Li₃Be¹²⁺ as a chain with a short middle bond, lowest π state: a lower bound from the local energy, built term by term

An electron moves around these fixed nuclei, with positions (x, y, z) in bohr:
  1: charge 4 at (0, 0, −3.22)
  2: charge 3 at (0, 0, −0.1)
  3: charge 3 at (0, 0, 2.3)
  4: charge 3 at (0, 0, 5.42)
E is the lowest level that is odd in x. In atomic units, without the constant repulsion between the nuclei, H = −∇²/2 + V, where V is the sum over the nuclei of −(charge)/(distance from the nucleus). The lowest such state is χ = x times a positive function, as it has no nodes beyond those that its symmetry forces. Since ∇²χ = 0, ∇²(χf) = χΔf, where Δf = ∇²f + 2∇χ·∇f/χ.
A variational calculation with many Gaussians gives E ≈ −4.111 (computed). The task is to prove a lower bound without a basis set.

Terms that are alike share a coefficient, and are written as sums:
  Σ is over all the nuclei
  Σ_A is over nucleus 1
  Σ_B is over nucleus 2
  Σ_C is over nucleus 3
  Σ_D is over nucleus 4
  Σ_K is over the pair (2, 3), 2.4 apart
  Σ_L is over the pair (1, 2), 3.1 apart
  Σ_M is over the pair (3, 4), 3.1 apart
Inside a sum, a is the electron's distance from the first nucleus and b from the second. So |∇a| = 1 and Δa = 4/a, and c = ∇a·∇b is the cosine of the angle between the directions to the two nuclei. Also r² = x² + y² + z².

The local energy of φ = χ exp(−S) is
  W = Hφ/φ = V + ΔS/2 − |∇S|²/2.
For any state ψ of this symmetry, integration by parts gives ⟨ψ|H − W|ψ⟩ = ∫|∇ψ − ψ∇φ/φ|²/2 ≥ 0, so E ≥ inf W (Barta's inequality). Here S must be finite inside the region. It may have cusps, but no kink across a surface, which would add a delta function to W. W is concave in the coefficients of S, so optimizing them is a convex problem with one constraint for each configuration, and only a few constraints are active. Adding a multiple of f to S changes W at the rate Δf/2 − ∇S·∇f. It can raise the best bound by at most its coefficient times the sum of these rates, weighted by the active constraints' Lagrange multipliers. Limits are for ε → 0⁺. Where W diverges, the constraint is that its leading coefficient is not negative, and the rates are those of that coefficient. The rates use the printed coefficients. Multipliers and optimized values are only computed. The multipliers add up to 1, apart from those where W diverges, and negligible ones are left out. “Proved” means that W ≥ the bound was verified for all configurations by interval arithmetic on boxes, with 1/r as a coordinate far away, and with each pole bounded through its coefficient. Proved bounds are rounded down, and the gaps and their percentages come from the bounds and E as printed.

Start with S = α Σ_A(a) + β Σ_B(a) + γ Σ_C(a) + δ Σ_D(a), a product of orbitals on all the nuclei. W's poles at the nuclei must not be negative, so α ≥ 2, β ≥ 3/2, γ ≥ 3/2 and δ ≥ 3/2. But far away all the ∇a are parallel, so |∇S|² tends to at least 169/4, and the best bound is only −169/8. S needs each cusp only near its own nucleus.

Each new term comes from a scan of simple ones, with additive constants sized from the variational calculation. Every candidate in turn is added, with all the coefficients roughly optimized, and one is picked by how close its bound comes to the computed E, with a penalty for a long formula. The other candidates shown are sampled afterwards, favouring those that gain, but leaving out any that beat it or nearly tie. Pairs of the candidates shown are tried too, though some may be skipped. A pair is kept only if it looks clearly better than those tried that include the term picked and have no tiny coefficient. The search also tries dropping a term that it added earlier, or changing any additive constant in it. These tries are reported only when they are adopted.

Round 1. About 320 candidates are tried for a term ηf, including these:
  f = ln(Σ(exp(−2a))), for which, with m for the sum, ∇m = Σ((−2 exp(−2a))∇a), Δm = Σ((4 − 8/a) exp(−2a)) and Δf = Δm/m − |∇m|²/m².
  f = Σ_K((a − b)³), Δf = Σ_K(−12a²/b + 48a + 12b²/a − 48b − 12ac + 12bc).
  f = Σ_K(ln(a² + b²)), Δf = Σ_K(20/(a² + b²) − 4a²/(a² + b²)² − 4b²/(a² + b²)² − 8abc/(a² + b²)²).
  f = Σ_M(ab/(a + b)), Δf = Σ_M(4a/(b(a + b)) + 4b/(a(a + b)) + 2c/(a + b) − 2a(3 + c)/(a + b)² − 2b(3 + c)/(a + b)² + 4ab(1 + c)/(a + b)³).
  f = ln(Σ_A(exp(−a)) + 1.5 Σ_B(exp(−a)) + Σ_C(exp(−a)) + Σ_D(exp(−a))).
  f = 1/Σ(a), for which, with m for the sum, ∇m = Σ((1)∇a), Δm = Σ(4/a) and Δf = 2|∇m|²/m³ − Δm/m².
  f = Σ_L(ln(5 + (a − b)²)), Δf = Σ_L(8(a − b)/(a(5 + (a − b)²)) − 8(a − b)/(b(5 + (a − b)²)) + 4(1 − c)/(5 + (a − b)²) + 8(a − b)²(c − 1)/(5 + (a − b)²)²).
With all the coefficients optimized again:
  f | best η | bound
  ln(Σ(exp(−2a))) | −0.85 | −4.57
  Σ_K((a − b)³) | no gain (meaning under about 1% of what is left to gain)
  Σ_K(ln(a² + b²)) | no gain
  Σ_M(ab/(a + b)) | 6.1 | −9.71
  ln(Σ_A(exp(−a)) + 1.5 Σ_B(exp(−a)) + Σ_C(exp(−a)) + Σ_D(exp(−a))) | −1.8 | −4.21
  1/Σ(a) | −440 | −5.90
  Σ_L(ln(5 + (a − b)²)) | −2.8 | −11.35
Keep ln(Σ_A(exp(−a)) + 1.5 Σ_B(exp(−a)) + Σ_C(exp(−a)) + Σ_D(exp(−a))), so that S = α Σ_A(a) + β Σ_B(a) + γ Σ_C(a) + δ Σ_D(a) + η ln(Σ_A(exp(−a)) + 1.5 Σ_B(exp(−a)) + Σ_C(exp(−a)) + Σ_D(exp(−a))).
With η = −1.81, δ = 0.1, γ = 0.27, β = −0.15 and α = 0.36, E ≥ −4.217 is proved, which leaves a gap of 0.11 to the computed E.
At the optimum, the active constraints are:
  (1) (1.26, 0, 1.65), 1.4 from nucleus 3: multiplier 0.75
  (2) (1, 0, 1), 1.5 from nucleus 2: multiplier 0.19
  (3) (0, 0, −3.74), 0.52 from nucleus 1: multiplier 0.06
  (4) (ε, 0, −0.1), on nucleus 2: εW → 2β − 1.83η − 3 (to three digits), multiplier 0.059

Round 2. About 320 candidates are tried for a term ζf, including these:
  f = Σ_L(ln(5 + (a − b)²)).
  f = Σ_C(a²/(3 + a)), Δf = Σ_C(10/(3 + a) − 8a/(3 + a)² + 2a²/(3 + a)³).
  f = Σ_L(ln(2 + (a − b)²)), Δf = Σ_L(8(a − b)/(a(2 + (a − b)²)) − 8(a − b)/(b(2 + (a − b)²)) + 4(1 − c)/(2 + (a − b)²) + 8(a − b)²(c − 1)/(2 + (a − b)²)²).
  f = Σ_C(√(2 + a²)), Δf = Σ_C(5/√(2 + a²) − a²/((2 + a²)√(2 + a²))).
  f = 1/Σ(a).
  f = Σ_K(ln(0.5 + ab)), Δf = Σ_K(4a/(b(0.5 + ab)) + 4b/(a(0.5 + ab)) + 2c/(0.5 + ab) − a²/(0.5 + ab)² − b²/(0.5 + ab)² − 2abc/(0.5 + ab)²).
With all the coefficients optimized again:
  f | rates at (1), (2), (3), (4) | weighted sum | best ζ | bound
  Σ_L(ln(5 + (a − b)²)) | −0.0057, −0.16, −1.4, −0.85 | −0.17 | −0.41 | −4.170
  Σ_C(a²/(3 + a)) | 0.12, 0.45, −1.8, 0 | 0.068 | 0.90 | −4.171
  Σ_L(ln(2 + (a − b)²)) | −0.012, −0.22, −1.8, −1.1 | −0.22 | −0.19 | −4.183
  Σ_C(√(2 + a²)) | 0.14, 0.57, −2.0, 0 | 0.093 | 0.73 | −4.164
  1/Σ(a) | 0.00258, −0.00664, 0.0145, −0.0164 | 0.00058 | 7.2 | −4.211
  Σ_K(ln(0.5 + ab)) | −0.27, 0.17, −0.88, 9.6 | 0.34 | 0.011 | −4.213
Keep Σ_C(√(2 + a²)), so that S = α Σ_A(a) + β Σ_B(a) + γ Σ_C(a) + δ Σ_D(a) + η ln(Σ_A(exp(−a)) + 1.5 Σ_B(exp(−a)) + Σ_C(exp(−a)) + Σ_D(exp(−a))) + ζ Σ_C(√(2 + a²)).
With ζ = 0.73, η = −1.93, δ = −0.17, γ = −0.127, β = −0.266 and α = 0.212, E ≥ −4.166 is proved, which leaves a gap of 0.055.
At the optimum, the active constraints are:
  (1) (1.25, 0, 1.08), 1.7 from nuclei 2 and 3: multiplier 0.68
  (2) (1.8, 0, 2), 1.8 from nucleus 3: multiplier 0.21
  (3) (0.8, 0, −0.6), 0.94 from nucleus 2: multiplier 0.09
  (4) (0, 0, −3.5), 0.28 from nucleus 1: multiplier 0.02
  (5) (ε, 0, −0.1), on nucleus 2: εW → 2β − 1.83η − 3 (to three digits), multiplier 0.062
  (6) (ε, 0, 2.3), on nucleus 3: εW → 2γ − 1.69η − 3 (to three digits), multiplier 0.044

Round 3. About 310 candidates are tried for a term κf, including these:
  f = Σ_M(ln(0.5 + (a − b)²)), Δf = Σ_M(8(a − b)/(a(0.5 + (a − b)²)) − 8(a − b)/(b(0.5 + (a − b)²)) + 4(1 − c)/(0.5 + (a − b)²) + 8(a − b)²(c − 1)/(0.5 + (a − b)²)²).
  f = Σ_M(ln(2 + (a − b)²)), Δf = Σ_M(8(a − b)/(a(2 + (a − b)²)) − 8(a − b)/(b(2 + (a − b)²)) + 4(1 − c)/(2 + (a − b)²) + 8(a − b)²(c − 1)/(2 + (a − b)²)²).
  f = ln(Σ_A(exp(−a)) + Σ_B(exp(−a)) + 30 Σ_C(exp(−a)) + Σ_D(exp(−a))).
  f = Σ_L(ln(0.5 + (a − b)²)), Δf = Σ_L(8(a − b)/(a(0.5 + (a − b)²)) − 8(a − b)/(b(0.5 + (a − b)²)) + 4(1 − c)/(0.5 + (a − b)²) + 8(a − b)²(c − 1)/(0.5 + (a − b)²)²).
  f = Σ_L(ln(5 + (a − b)²)).
With all the coefficients optimized again:
  f | rates at (1), (2), (3), (4), (5), (6) | weighted sum | best κ | bound
  Σ_M(ln(0.5 + (a − b)²)) | −0.037, 0.38, −0.11, −0.074, 0, −1.2 | −0.0095 | no gain
  Σ_M(ln(2 + (a − b)²)) | −0.0233, 0.346, −0.0919, −0.0641, 0, −1.06 | 0.00062 | no gain
  ln(Σ_A(exp(−a)) + Σ_B(exp(−a)) + 30 Σ_C(exp(−a)) + Σ_D(exp(−a))) | −0.14, 0.69, 0.35, −3.9, −0.53, −2.0 | −0.12 | −0.10 | −4.157
  Σ_L(ln(0.5 + (a − b)²)) | −0.090, 0.11, 0.10, −4.0, −1.2, 0 | −0.18 | −0.015 | −4.162
  Σ_L(ln(5 + (a − b)²)) | −0.043, 0.080, 0.34, −2.8, −0.85, 0 | −0.091 | −0.24 | −4.152
Keep Σ_L(ln(5 + (a − b)²)), so that S = α Σ_A(a) + β Σ_B(a) + γ Σ_C(a) + δ Σ_D(a) + η ln(Σ_A(exp(−a)) + 1.5 Σ_B(exp(−a)) + Σ_C(exp(−a)) + Σ_D(exp(−a))) + ζ Σ_C(√(2 + a²)) + κ Σ_L(ln(5 + (a − b)²)).
With κ = −0.24, ζ = 0.31, η = −1.68, δ = 0.05, γ = 0.084, β = −0.139 and α = 0.39, E ≥ −4.154 is proved, which leaves a gap of 0.043.
At the optimum, the active constraints are:
  (1) (1.24, 0, 1.36), 1.6 from nucleus 3: multiplier 0.532
  (2) (1.4, 0, 2.2), 1.4 from nucleus 3: multiplier 0.26
  (3) (1.1, 0, −0.7), 1.3 from nucleus 2: multiplier 0.2
  (4) (0, 0, −3.8), 0.58 from nucleus 1: multiplier 0.008
  (5) (ε, 0, −0.1), on nucleus 2: εW → 2β − 1.83η − 0.847κ − 3 (to three digits), multiplier 0.08
  (6) (ε, 0, 2.3), on nucleus 3: εW → 2γ − 1.69η − 3 (to three digits), multiplier 0.05

Round 4. About 310 candidates are tried for a term νf, including these:
  f = ln(Σ_A(exp(−2a)) + Σ_B(exp(−2a)) + 30 Σ_C(exp(−2a)) + Σ_D(exp(−2a))).
  f = Σ_A(a²/(3 + a)), Δf = Σ_A(10/(3 + a) − 8a/(3 + a)² + 2a²/(3 + a)³).
  f = Σ_K(ln(0.5 + ab)).
  f = z²/√(2 + r²), Δf = −9z²/((2 + r²)√(2 + r²)) + 3r²z²/((2 + r²)²√(2 + r²)) + 2/√(2 + r²).
  f = ln(Σ_A(exp(−2a)) + Σ_B(exp(−2a)) + 10 Σ_C(exp(−2a)) + Σ_D(exp(−2a))).
With all the coefficients optimized again:
  f | rates at (1), (2), (3), (4), (5), (6) | weighted sum | best ν | bound
  ln(Σ_A(exp(−2a)) + Σ_B(exp(−2a)) + 30 Σ_C(exp(−2a)) + Σ_D(exp(−2a))) | −0.30, 0.59, 0.83, −2.1, −3.2, −4.0 | −0.31 | −0.013 | −4.149
  Σ_A(a²/(3 + a)) | −0.071, −0.38, 0.60, 0.52, 0, 0 | −0.012 | no gain
  Σ_K(ln(0.5 + ab)) | −0.16, −0.58, −0.48, −0.86, 9.6, 9.6 | 0.91 | 0.026 | −4.144
  z²/√(2 + r²) | 0.038, −0.24, −0.10, −2.9, 0, 0 | −0.085 | −0.011 | −4.151
  ln(Σ_A(exp(−2a)) + Σ_B(exp(−2a)) + 10 Σ_C(exp(−2a)) + Σ_D(exp(−2a))) | −0.18, 0.60, 0.55, −2.2, −3.7, −4.0 | −0.34 | −0.012 | −4.148
Keep Σ_K(ln(0.5 + ab)), so that S = α Σ_A(a) + β Σ_B(a) + γ Σ_C(a) + δ Σ_D(a) + η ln(Σ_A(exp(−a)) + 1.5 Σ_B(exp(−a)) + Σ_C(exp(−a)) + Σ_D(exp(−a))) + ζ Σ_C(√(2 + a²)) + κ Σ_L(ln(5 + (a − b)²)) + ν Σ_K(ln(0.5 + ab)).
With ν = 0.02, κ = −0.3, ζ = 0.34, η = −1.65, δ = 0.12, γ = 0.046, β = −0.2 and α = 0.495, E ≥ −4.146 is proved, which leaves a gap of 0.035.

So far, S = 0.495 Σ_A(a) − 0.2 Σ_B(a) + 0.046 Σ_C(a) + 0.12 Σ_D(a) − 1.65 ln(Σ_A(exp(−a)) + 1.5 Σ_B(exp(−a)) + Σ_C(exp(−a)) + Σ_D(exp(−a))) + 0.34 Σ_C(√(2 + a²)) − 0.3 Σ_L(ln(5 + (a − b)²)) + 0.02 Σ_K(ln(0.5 + ab))
gives E ≥ −4.146. The gap is 0.85% of the binding energy, −E.

The search went further. Those steps are left out, as each gained little or was not proved, but they did lead to a better bound. The best one proved is E ≥ −4.142, which leaves a gap of 0.031, and comes from
  S = 0.52 Σ_A(a) − 0.228 Σ_B(a) + 0.003 Σ_C(a) + 0.12 Σ_D(a) − 1.64 ln(Σ_A(exp(−a)) + 1.5 Σ_B(exp(−a)) + Σ_C(exp(−a)) + Σ_D(exp(−a))) + 0.4 Σ_C(√(2 + a²)) − 0.18 Σ_L(ln(5 + (a − b)²)) + 0.04 Σ_K(ln(0.5 + ab)) − 0.1 Σ_L(ln(2 + (a − b)²)).